Weighted clusters for a compass-type model on the honeycomb lattice with third-neighbour bonds, K = (−1, −0.5)

Spins 1/2 with Pauli matrices σ = (X, Y, Z) sit on the infinite honeycomb lattice with third-neighbour bonds. Its 2D cell has two sites (A1, A2), and A2(−1,0) is A2 shifted by (−1,0) cells. Each cell's six bonds form two symmetry classes:
class 1, K₁ = −1: x-bonds A1–A2, A1–A2(−1,0), A1–A2(0,−1) (first neighbours, making a connected net)
class 2, K₂ = −0.5: y-bonds A1–A2(1,−1), A1–A2(−1,1), A1–A2(−1,−1) (third neighbours, making separate nets)
H = Σ K σᵞᵢσᵞⱼ counts each bond once. Here γ is the bond's own axis. Bound the ground-state energy per site, e.

Bounds are rounded outwards (lower ones down, upper ones up). Unless stated otherwise, gaps and percentages come from the printed numbers.

Let k₁, k₂ be the means of ⟨σᵞσᵞ⟩ over each class. Then e = −1.5 k₁ − 0.75 k₂. A site's half of its bonds splits by axis into anticommuting sums, with norms (1.5, 0.75) at A1. Their squares add, so e ≥ −√(1.5² + 0.75²) ≥ −1.6771.

Any state bounds e from above. These repeat a unit along the given cell vectors, perhaps with commuting or disjoint gates on top, so that interval arithmetic can evaluate them on the infinite lattice.
optimized unit | repeated by | e ≤
two unentangled spins | (1,0) (0,1) | −1.5 + 10⁻⁶
two spins with 6 commuting gates exp(−iθSᶻSᶻ), one a bond, in local axes | (1,0) (0,1) | −1.5310
one 16-site cluster | (3,−2) (1,2) | −1.5157
one 16-site cluster joined by four 4-site gates | (3,−2) (1,2) | −1.5223

For Anderson's cluster bound, spread one cell's total couplings, −3 for k₁ and −1.5 for k₂, over the matching terms in a cluster, to make an operator W. Averaged over its symmetry copies, ⟨W⟩ = 2e in the ground state, so e ≥ λ/2 for its lowest eigenvalue λ. The weights can be tuned, and other terms added with weights that cancel over equivalent places, since neither changes that average. These are six of 49 clusters tried with tuned weights, each the best trade-off of bound and simplicity in its size range, except IV, picked as a weaker contrast:
I, a square with one of its 14 neighbours: A1, A2, A1(1,−1), A2(1,−1), A1(1,0)
II, a hexagon with one of its 19 neighbours: A1, A2(−1,0), A1(0,1), A2(0,1), A1(1,0), A2(1,−1), A2
III, A1 with its six neighbours and two further sites: A1, A2, A2(−1,−1), A2(−1,0), A2(0,−1), A2(1,−1), A2(−1,1), A1(1,−1), A1(−1,1)
IV, a hexagon with three of its 19 neighbours: A1, A2(−1,0), A1(0,1), A2(0,1), A1(1,0), A2(1,−1), A2(1,0), A2(0,−1), A2(−1,1)
V, A1 with its six neighbours and four further sites: A1, A2, A2(−1,−1), A2(−1,0), A2(0,−1), A2(1,−1), A2(−1,1), A1(1,−1), A1(−1,1), A1(1,0), A1(0,1)
VI, a class-1 bond with its ten neighbours and two further sites: A1, A2, A1(1,1), A2(−1,−1), A1(−1,−1), A2(1,1), A1(1,0), A1(0,1), A2(−1,0), A2(0,−1), A1(1,−1), A1(−1,1), A2(1,−1), A2(−1,1)

The table has certified lower bounds on e, with the number of free weights in brackets. The gap is from a row's best bound to the best trial state's energy, relative to that energy's magnitude, 1.5310.
cluster | sites | bonds by class | equal weights | tuned weights | added pair terms | added four-site terms | gap | seconds
I | 5 | 4+2 | −1.6276 | −1.6161 (1) | −1.6161 (9) | −1.6161 (24) | 5.6% | 0.1
II | 7 | 6+3 | −1.6250 | −1.6005 (1) | −1.6005 (6) | −1.6005 (18) | 4.5% | 0.1
III | 9 | 7+5 | −1.5847 | −1.5533 (5) | −1.5382 (42) | not run | 0.47% | 3
IV | 9 | 6+6 | −1.5697 | none free | −1.5543 (6) | −1.5542 (12) | 1.5% | 0.2
V | 11 | 11+7 | −1.5713 | −1.5495 (8) | −1.5379 (72) | not run | 0.45% | 31
VI | 14 | 13+8 | −1.5709 | −1.5434 (6) | −1.5357 (54)* | not run | 0.31% | 58
A * marks a search that stopped early. On VI, tuned weights close 69% of the gap from −1.5709 and added pair terms 19%.

Number the sites of V from 1 to 11. Each row's terms share its weight evenly.
for | terms | equal weight | mean in a ground state of that W | tuned weight
k₁ | 1–2 | −3/11 | 0.910 | −1.9
k₁ | 1–4, 1–5 | −6/11 | 0.915 | −0.6
k₁ | 2–10, 2–11 | −6/11 | 0.953 | 0
k₁ | 4–9, 5–8 | −6/11 | 0.966 | 0
k₁ | 6–8, 7–9 | −6/11 | 0.968 | −0.4
k₁ | 6–10, 7–11 | −6/11 | 0.962 | −0.1
k₂ | 1–3 | −3/14 | 0.287 | −0.3
k₂ | 1–6, 1–7 | −3/7 | 0.178 | −0.6
k₂ | 2–8, 2–9 | −3/7 | 0.166 | −0.5
k₂ | 4–11, 5–10 | −3/7 | 0.203 | −0.1
Equal weights let k₂ be 0.166 on 2–8 but 0.287 on the equivalent 1–3. Tuning gives these two terms the weights −0.25 and −0.30, and both means become 0.152 in a mixture of the tuned W's lowest states. With these rounded weights, interval Cholesky factorization proves W ≥ −3.0995, so e ≥ −1.5498. The table's −1.5495 comes from a separate certificate, with the weights tuned to seven decimals.

That optimum still tells apart operators that the lattice makes equivalent. Added terms equalize the sets (a) and (b) in turn, each the best of up to four tried, using eleven of the 64 further free weights.
set | added terms | mean just before its turn | weight
(a) | X₁X₈, X₁X₉ | 0.945 | −0.442
(a) | X₁X₁₀, X₁X₁₁ | 0.951 | −0.756
(a) | X₂X₄, X₂X₅ | 0.963 | 0.246
(a) | X₂X₆, X₂X₇ | 0.943 | 0.204
(a) | X₃X₄, X₃X₅ | −0.513 | 0.248
(a) | X₄X₅ | 0.977 | 0.135
(a) | X₄X₇, X₅X₆ | 0.951 | 0.267
(a) | X₈X₁₀, X₉X₁₁ | 0.963 | 0.062
(a) | X₁₀X₁₁ | 0.964 | 0.036
(b) | X₁X₃ | 0.963 | −0.447
(b) | X₁X₆, X₁X₇ | 0.966 | −0.661
(b) | X₂X₈, X₂X₉ | 0.981 | 0.413
(b) | X₅X₁₀, X₄X₁₁ | 1.000 | 0.695
The ten earlier weights are now −0.907, −1.837, −0.017, 0.003, −0.093, −0.149, −0.397, −0.849, −0.095, −0.159. With this rounding, W ≥ −3.0764, so e ≥ −1.5382, a gain of 0.0116. With unrounded weights, the two steps bring 74% and 26% of the gain. The table's −1.5379 comes from a separate certificate, with all 72 free weights tuned to seven decimals.

The best lower bound is the table's entry for VI with added pair terms, whose certificate isn't printed. So −1.5357 ≤ e ≤ −1.5310, which is 0.0310 to 0.0357 below the unentangled state's −1.5. Diagonalizing 16 sites with periods (3,−2) (1,2) gives an uncertified −1.5323.
uncertified mean | optimum of cluster VI | best trial state | difference × coefficient in e
k₁ | 0.9725 | 0.9796 | −0.0107
k₂ | 0.1025 | 0.0822 | 0.0152
The last column adds up to 0.0045, which differs from cluster VI's gap of 0.0047 as its optimum's means are only approximate.

Retuning cluster V, without added terms, at other values of K₂ gives these bounds, beside its uncertified means:
K₂ | e ≥ | k₁ | k₂
−1.1 | −1.8858 | 0.49 | 0.70
−0.9 | −1.7131 | 0.74 | 0.45
−0.7 | −1.6101 | 0.89 | 0.26
−0.3 | −1.5159 | 0.99 | 0.08
−0.1 | −1.5016 | 1.00 | 0.02
0.3 | −1.5159 | 0.99 | −0.08
Used as a trial state at another K₂, the original ground state has energy e + (1.5 k₂)(K₂ + 0.5), which can't be below that row's bound. Since e ≤ −1.5310, K₂ = −0.3 gives k₂ ≥ (−1.5159 + 1.5310)/0.3 ≥ 0.050 and K₂ = −0.7 gives k₂ ≤ (−1.6101 + 1.5310)/(−0.3) ≤ 0.264.